Density-matrix bounds for singlet thioformaldehyde (H₂CS) as the C–H1 bond stretches, (8e, 8o)

The model geometry, chosen for the singlet, is planar C2v, with these bond lengths in Å: C–S 1.61; each C–H 1.10. Angle: H1–C–H2 115°. From there C–H1 is set to r = 0.9, 1.1, 1.3, 1.6, 1.9, 2.2 and 2.8 Å, the pieces moving rigidly. At each point H is the Coulomb Hamiltonian of 8 electrons in the 8 natural orbitals of a ¹A′ CASSCF/cc-pVDZ solution, with 8 inner orbitals (7 a′, 1 a″) kept full. This finite model is defined by its integrals in double precision, and its lower bounds say nothing about the continuum.

Orbitals at 1.1 Å (Cs labels; main atomic weights):
1 (a′): σ(C–S, C–H); C 2s 48%, H 1s 38%
2 (a′): σ(C–H); C 2p 55%, H 1s 44%
3 (a′): σ(C–S); S 3p 45%, C 2p 43%
4 (a″): π(C–S); S 3p 57%, C 2p 42%
5 (a″): π*(C–S); C 2p 57%, S 3p 42%
6 (a′): σ*(C–S); S 3p 38%, C 2s 29%
7 (a′): σ*(C–H); H 1s 50%, C 2p 25%
8 (a′): σ*(C–H); H 1s 52%, C 2p 37%

E(r) is H's lowest singlet eigenvalue, in millihartree (mEh) from −436.526 hartree. The correlation energy will mean its depth below the restricted Hartree–Fock solution of H that is reached from Φ, the closed-shell determinant of these orbitals with most weight in that state. How do the lower bounds hold up along this path, and do MP2 or coupled cluster fall below them?

Energy bounds are rounded outwards (lower ones down, upper ones up), and MP2, CCSD and CCSD(T) energies towards E. The bounds' gaps, and the percentages that follow, come from the printed numbers.

⟨H⟩ is linear in the one- and two-electron density matrices (the moments), so its minimum under conditions that every state obeys is a lower bound, here certified in interval arithmetic. The minimizing moments are called the optimum. With annihilators a, occupations n = a†a and their total N, ⟨B†B⟩ ≥ 0 for any linear combination B of monomials aa (D), a†a† (Q) or a†a (G). For aaa (T1) or a†aa (T2), the three-electron terms cancel in ⟨B†B + BB†⟩ ≥ 0. The moments are spin-invariant, and obey the sum rules ⟨X(N − 8)⟩ = ⟨XS_z⟩ = 0 for X = 1 or a†a.

Full CI gives the trial state Ψ (¹A′), which is numerically exact, so the gaps below are the lower bounds' own slack.
r | natural occupations | weight of Φ | correlation energy | E ≤
0.9 Å | 1.99 1.98 1.97 1.92 0.09 0.03 0.02 0.01 | 0.93 | 99.3 | −65.039
1.1 Å | 1.98 1.98 1.97 1.92 0.08 0.03 0.02 0.02 | 0.93 | 105 | −105.459
1.3 Å | 1.98 1.97 1.96 1.92 0.09 0.04 0.03 0.02 | 0.92 | 111 | −90.641
1.6 Å | 1.98 1.97 1.92 1.91 0.09 0.08 0.03 0.02 | 0.90 | 123 | −44.846
1.9 Å | 1.98 1.97 1.91 1.84 0.16 0.09 0.03 0.02 | 0.86 | 139 | −3.528
2.2 Å | 1.98 1.97 1.91 1.71 0.29 0.09 0.03 0.02 | 0.79 | 159 | 24.668
2.8 Å | 1.98 1.97 1.91 1.38 0.62 0.10 0.03 0.02 | 0.64 | 210 | 48.911

Lower bounds, with each gap as a share of the correlation energy:
r | DQ | DQG | DQG+T1 | DQG+T1+T2
0.9 Å | −517 (455%) | −78.30 (13%) | −68.53 (3.5%) | −65.403 (0.37%)
1.1 Å | −602 (473%) | −120.62 (14%) | −109.29 (3.6%) | −105.889 (0.41%)
1.3 Å | −626 (482%) | −107.30 (15%) | −94.93 (3.9%) | −91.159 (0.47%)
1.6 Å | −611 (460%) | −62.90 (15%) | −49.93 (4.1%) | −45.502 (0.53%)
1.9 Å | −572 (409%) | −22.46 (14%) | −9.34 (4.2%) | −4.298 (0.55%)
2.2 Å | −546 (359%) | 5.21 (12%) | 18.43 (3.9%) | 23.837 (0.52%)
2.8 Å | −534 (278%) | 29.52 (9.2%) | 42.68 (3.0%) | 48.110 (0.38%)
mean seconds | 0.2 | 0.3 | 0.6 | 4.6

Next is the DQG optimum, uncertified. An eigenvalue is the least value of a condition's mean square over B with coefficients of norm 1 (– if above −10⁻⁵).
r | DQG gap | largest difference from Ψ's occupations | T1 eigenvalue | T2 eigenvalue | gap closed by T1
0.9 Å | 13.261 | 0.0088 | −0.0073 | −0.010 | 74%
1.1 Å | 15.161 | 0.0096 | −0.0089 | −0.013 | 75%
1.3 Å | 16.659 | 0.011 | −0.010 | −0.015 | 74%
1.6 Å | 18.054 | 0.013 | −0.011 | −0.017 | 72%
1.9 Å | 18.932 | 0.016 | −0.012 | −0.020 | 69%
2.2 Å | 19.458 | 0.018 | −0.013 | −0.023 | 68%
2.8 Å | 19.391 | 0.018 | −0.017 | −0.029 | 68%

At 1.1 Å, Ψ has the leading weights |22220000⟩ 0.926, |22202000⟩ 0.031, |22111100⟩ 0.0098 (digits are occupations of that point's natural orbitals, in order). The DQG optimum violates T1, for example on orbitals 1 [σ(C–S, C–H)], 4 [π(C–S)] and 5 [π*(C–S)]. For B = a₅↑a₄↑a₁↑ (braces are anticommutators), {B†, B} = n₁↑n₄↑n₅↑ + (1−n₁↑)(1−n₄↑)(1−n₅↑) = 1 − n₁↑ − n₄↑ − n₅↑ + n₁↑n₄↑ + n₁↑n₅↑ + n₄↑n₅↑ has the mean 0.001 in Ψ, but −0.002 in that optimum. Alone, this inequality gives E ≥ −120.39, closing 1.5% of the gap.

That optimum also violates T2, for example on orbitals 3 [σ(C–S)], 4 [π(C–S)], 5 [π*(C–S)], 6 [σ*(C–S)] and 8 [σ*(C–H)]. Take B₁ = a†₈↓a₅↑a₃↑ and B₂ = a†₈↓a₆↑a₄↑.
rounded mean of | Ψ | DQG
{B₁†, B₁} = n₃↑n₅↑(1−n₈↓) + (1−n₃↑)(1−n₅↑)n₈↓ = n₈↓ + n₃↑n₅↑ − n₃↑n₈↓ − n₅↑n₈↓ | 0.0392 | 0.0456
{B₂†, B₂} = n₄↑n₆↑(1−n₈↓) + (1−n₄↑)(1−n₆↑)n₈↓ | 0.0097 | 0.0043
{B₁†, B₂} = [(1−n₈↓) + n₈↓]a†₃↑a†₅↑a₆↑a₄↑ = a†₃↑a†₅↑a₆↑a₄↑ | −0.0146 | −0.0171
In the last column the cross term's size exceeds the Cauchy–Schwarz limit √(0.0456×0.0043) = 0.0140. For B = B₁ + 2B₂, ⟨B†B + BB†⟩ = 0.0456 + 4×0.0043 − 4×0.0171 = −0.0056, against 0.0196 in Ψ. Alone, this 2×2 block gives E ≥ −120.58, closing 0.3% of the gap.

At 2.2 Å, where the DQG gap is largest in mEh, Ψ has the leading weights |22220000⟩ 0.793, |22202000⟩ 0.132, |22020200⟩ 0.028. The DQG optimum violates T1, for example on orbitals 3 [π(C–S)], 4 [σ(C–H1)], 5 [σ*(C–H1)] and 6 [π*(C–S)]. Take B₁ = a₅↑a₃↓a₃↑ and B₂ = a₆↑a₄↓a₃↑.
rounded mean of | Ψ | DQG
{B₁†, B₁} = n₃↑n₃↓n₅↑ + (1−n₃↑)(1−n₃↓)(1−n₅↑) = 1 − n₃↑ − n₃↓ − n₅↑ + n₃↑n₃↓ + n₃↑n₅↑ + n₃↓n₅↑ | 0.165 | 0.167
{B₂†, B₂} = n₃↑n₄↓n₆↑ + (1−n₃↑)(1−n₄↓)(1−n₆↑) | 0.007 | 0.002
{B₁†, B₂} = [n₃↑ + (1−n₃↑)]a†₃↓a†₅↑a₆↑a₄↓ = a†₃↓a†₅↑a₆↑a₄↓ | −0.025 | −0.038
In the last column the cross term's size exceeds the Cauchy–Schwarz limit √(0.167×0.002) = 0.018. For B = B₁ + 3B₂, ⟨B†B + BB†⟩ = 0.167 + 9×0.002 − 6×0.038 = −0.043, against 0.078 in Ψ. Alone, this 2×2 block gives E ≥ 5.36, closing 0.8% of the gap.

That optimum also violates T2, for example on orbitals 3 [π(C–S)], 4 [σ(C–H1)], 5 [σ*(C–H1)] and 6 [π*(C–S)]. Take B₁ = a†₄↓a₅↓a₃↑ and B₂ = a†₄↓a₆↓a₄↑.
rounded mean of | Ψ | DQG
{B₁†, B₁} = n₃↑(1−n₄↓)n₅↓ + (1−n₃↑)n₄↓(1−n₅↓) = n₄↓ − n₃↑n₄↓ + n₃↑n₅↓ − n₄↓n₅↓ | 0.171 | 0.177
{B₂†, B₂} = n₄↑(1−n₄↓)n₆↓ + (1−n₄↑)n₄↓(1−n₆↓) | 0.006 | 0.002
{B₁†, B₂} = [(1−n₄↓) + n₄↓]a†₃↑a†₅↓a₆↓a₄↑ = a†₃↑a†₅↓a₆↓a₄↑ | −0.025 | −0.038
In the last column the cross term's size exceeds the Cauchy–Schwarz limit √(0.177×0.002) = 0.019. For B = B₁ + 4B₂, ⟨B†B + BB†⟩ = 0.177 + 16×0.002 − 8×0.038 = −0.095, against 0.067 in Ψ. Alone, this 2×2 block gives E ≥ 5.35, closing 0.7% of the gap.

At 2.8 Å, Ψ has the leading weights |22220000⟩ 0.639, |22202000⟩ 0.285, |22020200⟩ 0.023. The DQG optimum violates T1, for example on orbitals 3 [π(C–S)], 4 [σ(C–H1)], 5 [σ*(C–H1)] and 6 [π*(C–S)]. Take B₁ = a₅↑a₃↓a₃↑ and B₂ = a₆↑a₄↓a₃↑.
rounded mean of | Ψ | DQG
{B₁†, B₁} = n₃↑n₃↓n₅↑ + (1−n₃↑)(1−n₃↓)(1−n₅↑) = 1 − n₃↑ − n₃↓ − n₅↑ + n₃↑n₃↓ + n₃↑n₅↑ + n₃↓n₅↑ | 0.314 | 0.316
{B₂†, B₂} = n₃↑n₄↓n₆↑ + (1−n₃↑)(1−n₄↓)(1−n₆↑) | 0.008 | 0.003
{B₁†, B₂} = [n₃↑ + (1−n₃↑)]a†₃↓a†₅↑a₆↑a₄↓ = a†₃↓a†₅↑a₆↑a₄↓ | 0.038 | 0.056
In the last column the cross term's size exceeds the Cauchy–Schwarz limit √(0.316×0.003) = 0.031. For B = B₁ − 4B₂, ⟨B†B + BB†⟩ = 0.316 + 16×0.003 − 8×0.056 = −0.084, against 0.138 in Ψ. Alone, this 2×2 block, the better of two tried, gives E ≥ 29.64, closing 0.6% of the gap.

MP2, CCSD (iterated from the CISD amplitudes) and CCSD(T) are floating-point values for the same H, on the restricted Hartree–Fock solution that Φ relaxes to. A ? means that the printed bounds do not decide. Unmarked values lie above E.
r | HOMO–LUMO gap (hartree) | MP2 | CCSD | CCSD(T)
0.9 Å | 0.55 | −47.6 | −63.84 | −64.57
1.1 Å | 0.55 | −86.6 | −104.13 | −104.96
1.3 Å | 0.55 | −69.6 | −89.14 | −90.09
1.6 Å | 0.55 | −18.5 | −43.01 | −44.19
1.9 Å | 0.54 | 31.4 | −1.3 | −2.81
2.2 Å | 0.42 | 71.5 | 27.4 | 25.32
2.8 Å | 0.27 | 118.6 | 52.5 | 48.65 ?
None of the values shown falls below a lower bound.

One point's lower bound and another's upper bound enclose E(2.8 Å) − E(1.1 Å), which the trial energies put at 154.37.
conditions | at least | at most | width over that
DQG | 29.52 − (−105.459) = 134.979 | 48.911 − (−120.62) = 169.531 | 22%
DQG+T1 | 42.68 − (−105.459) = 148.139 | 48.911 − (−109.29) = 158.201 | 6.5%
DQG+T1+T2 | 48.110 − (−105.459) = 153.569 | 48.911 − (−105.889) = 154.8 | 0.80%
DQG+T1 proves that 1.1 Å is the lowest of these points in this orbital space, whereas DQG cannot rule out 1.3 Å.